Ising triangular-lattice fragment of four spins with a mode that stretches two bonds

With Pauli matrices X, Y, Z, and no cut-off on the quanta, whose energy is the unit,
H = h + a†a + gV(a + a†), g = 0.6,
h = 0.25(X₁ + X₂ + X₃ + X₄) + 0.5(Z₁Z₂ + Z₂Z₃ + Z₂Z₄ + Z₃Z₄),
V = Z₁Z₂ + Z₃Z₄.
Enclose the lowest energy E.

Bounds are rounded outwards (lower ones down, upper ones up). Gaps come from the printed numbers.

h has the lowest level −1.549. With |A|² = A†A, dropping |a + gV|² leaves h − 0.36V² ≥ −2.669, where
V² = 2 + 2Z₁Z₂Z₃Z₄.
The bound ignores the commutators
C = [h, V] = −0.5i(Y₁Z₂ + Z₁Y₂ + Y₃Z₄ + Z₃Y₄),
D = [V, C] = −X₁ − X₂ − X₃ − X₄,
C†C = 1 + 0.5(X₁X₂ + X₃X₄) + 0.5(Y₁Z₂Y₃Z₄ + Y₁Z₂Z₃Y₄ + Z₁Y₂Y₃Z₄ + Z₁Y₂Z₃Y₄).

Eigenstates have ⟨[H, Va]⟩ = ⟨(C − V)a − gV²⟩ = 0. Adding cg times this and its adjoint turns the square into |a + g(1 − c)V − gcC|², and leaves h − g²[(1 + c²)V² − c(1 − c)D + c²C†C]. Its lowest level, a lower bound on E for any c, is at least −2.652 at c = 0.03, −2.644 at 0.05, −2.633 at 0.1, −2.638 at 0.15 and −2.656 at 0.2 (near the best of eleven values tried, 7 ms in all). For c = 0.1 the operator is
h − 0.3636V² + 0.0324D − 0.0036C†C = −0.7308 + 0.2176(X₁ + X₂ + X₃ + X₄) − 0.0018(X₁X₂ + X₃X₄) + 0.5(Z₁Z₂ + Z₂Z₃ + Z₂Z₄ + Z₃Z₄) − 0.0018(Y₁Z₂Y₃Z₄ + Y₁Z₂Z₃Y₄ + Z₁Y₂Y₃Z₄ + Z₁Y₂Z₃Y₄) − 0.7272Z₁Z₂Z₃Z₄.

The adiabatic bound works with the coordinate q = (a + a†)/2 instead. The zero-point energy of an oscillator of frequency κ gives a†a ≥ (1 − κ²)q² − (1 − κ)/2, and what is left can be minimized at each q. The lowest level of h + 1.2qV is concave in q, so it lies above its chords, and its slope is at most 2.4 in size. At q = −1.4, −1.2, …, 1.4 it is at least −3.442, −2.978, −2.522, −2.084, −1.693, −1.439, −1.402, −1.55, −1.847, −2.23, −2.653, −3.097, −3.551, −4.011, −4.477. With κ = 0.2 the worst piece is −1.215 − 2.33q + 0.96q² − 0.4, at q ≈ 1.214, so E ≥ −3.029. A finer grid gives −3.029 at κ = 0.2, and a coherent state at q = 1.15 gives E ≤ −2.572.

Ritz gives −2.069 with 1 quantum, −2.355 with 2, −2.555 with 4 and −2.588081 with 8. From below, E ≥ x if every 16×16 pivot Fₙ = h + n − x − (n + 1)g²VFₙ₊₁⁻¹V is positive, where a completed square shows Fₙ ≥ n/2 for large n. With that and Ritz at 20 quanta, E is in [−2.5881687, −2.5881686] (30 ms). Relative to the shift from h's level (≈ 1.04) the gaps are 7.8% (square), 4.3% (commutator) and 42% (adiabatic).

uncertified means | h | V² | D | C†C
lowest level at c = 0 | −1.37 | 3.60 | 1.82 | 1.71
at c = 0.1 | −1.34 | 3.69 | 1.58 | 1.77
Ritz state, with ⟨a†a⟩ ≈ 1.3 | −1.26 | 3.80 | 1.18 | 1.99

As g varies, with the lower bounds on the left:
g | square | commutator (c) | adiabatic (κ) | E | coherent state
0.15 | −1.602 | −1.596 (0.2) | −1.733 (0.8) | [−1.587, −1.586] | −1.573
0.3 | −1.779 | −1.757 (0.2) | −2.013 (0.55) | [−1.727, −1.726] | −1.688
0.45 | −2.124 | −2.090 (0.15) | −2.431 (0.3) | [−2.044, −2.043] | −2.012
0.6 | −2.669 | −2.633 (0.1) | −3.029 (0.2) | [−2.589, −2.588] | −2.572
0.9 | −4.367 | −4.342 (0.05) | −4.790 (0.1) | [−4.312, −4.311] | −4.307
1.2 | −6.838 | −6.821 (0.03) | −7.290 (0.05) | [−6.802, −6.801] | −6.799